The saturation field of the extended Hubbard model of poly(2,5-pentalenylene vinylidene)

An infinite chain of C10H6 units is modelled by one π orbital on each of the sites A, B, C, D, E, F, G, L, M, O (carbon). Each cell's bonds, with the far end's cell offset in brackets, are of five types:
  α: M–O, with t = 2.6
  β: A–B, A–C, F–L, G–L, with t = 2.4
  γ: B–D, C–E, D–F, E–G, with t = 2.4
  δ: D–E, with t = 2.2
  ζ: L–M, M–A(1), with t = 2.2
Coordination numbers are 3 for A, D, E, L and M, 2 for B, C, F and G, and 1 for O.

  H = Σ_bonds [−t T_ij + V q_i q_j] + Σ_sites (U/2) q_i²,

with T_ij = Σ_σ (c†_iσ c_jσ + h.c.) and q_i = n_i − 1. Here V = 4 and U = 10. Energies are in eV. There is n = 1 electron per site. A field adds −ω times the total Sᶻ. What is the least ω = ω_c at which the state with all spins up is a ground state?

Bounds are rounded outwards (lower ones down, upper ones up), and Lanczos's values of Δ up. Percentages come from the printed bounds.

A lower bound on ω_c. The polarized state cannot hop, and is an eigenstate of H with energy 0 per site. If one flipped spin changes H by Δ, a dilute gas of them wins for ω < −Δ. Apply −2 S⁻_A + S⁻_B + S⁻_C − S⁻_D − S⁻_E + S⁻_F + S⁻_G − 2 S⁻_L + 2 S⁻_M − S⁻_O, summed over the cells R with phase exp(ikR) at k = 0. Lanczos's recursion from this state has the diagonal elements 0, 6, ≈9.8703, ≈9.5037, ≈8.9419 and squared couplings 25762/475, ≈34.183, ≈33.967, ≈40.579. Numbers marked ≈ are rounded from exact fractions, which the later steps use. Two vectors give Δ = 3 − √(9 + 25762/475) ≤ −4.9520, and further ones −5.7037, −5.8327 and −5.8659.
A larger basis has every configuration, up to translation, that H reaches in a few steps from a flip within one site. With 142 of them, the lowest Δ is about −5.875 at k = 0, −5.870 at π/6, −5.854 at π/3, −5.830 at π/2, −5.801 at 2π/3, −5.774 at 5π/6 and −5.762 at π. At k = 0 the proved bounds are:
steps | configurations | ω_c is at least
1 | 34 | 4.9868
2 | 72 | 5.7625
3 | 108 | 5.8609
4 | 142 | 5.8752
6 | 212 | 5.8777
Going on to 412 configurations adds nothing at this precision.
The flip can also fall apart. A hole at k = 0 changes H by at most −0.3617, and a distant down electron at k = 0 by at most −0.9659, so ω_c ≥ 1.3276, which is no better.

An upper bound. Spread the terms of one cell of H − ωSᶻ − μ Σ q_i over equivalent places in a cluster operator h, or in several (I, II, …). The whole is then a positive sum of symmetric copies of these, so if all spins up is lowest in each, it is an exact ground state. The table has the least ω for which this was proved, with each type of term's total shared equally and with the shares optimized. In equal sharing, each of several clusters counts once for every symmetric copy that it has per cell. The equivalent sites are A ~ L, B ~ C ~ F ~ G and D ~ E. Sites are named by position, so B1 is site B of cell 1.
row | sites | bonds | equal weights | optimized | excess over 5.8777 | seconds
(a) | A0 B0 D0; L0 M0 O0; B0 D0 E0 | 1β 1γ; 1α 1ζ; 1γ 1δ | 12.761 | 9.282 | 58% | 0.4
(b) | F0 L0 M0 O0; B0 C0 D0 E0 | 1α 1β 1ζ; 2γ 1δ | 9.552 | 9.523 | 62% | 0.2
(c) | A0 B0 D0 E0; L0 M0 O0 A1 | 1β 1γ 1δ; 1α 2ζ | 10.008 | 8.191 | 39% | 0.3
(d) | D0 F0 L0 M0 O0; A0 B0 C0 D0 E0 | 1α 1β 1γ 1ζ; 2β 2γ 1δ | 10.432 | 7.410 | 26% | 0.9
(e) | D0 F0 L0 M0 O0; A0 B0 D0 E0 F0 | 1α 1β 1γ 1ζ; 1β 2γ 1δ | 10.826 | 7.565 | 29% | 1
(f) | D0 E0 F0 L0 M0 O0 | 1α 1β 1γ 1δ 1ζ | 9.549 | 7.589 | 29% | 0.7
(g) | D0 E0 F0 G0 L0 M0 O0 | 1α 2β 2γ 1δ 1ζ | 6.770 | 6.770 | 15% | 2

Result: 5.8777 ≤ ω_c ≤ 6.77 eV. So no larger complex can lie more than 0.8923 per flip below the best of the trial states. The upper bound comes from row (g), by a separate certificate that is not shown.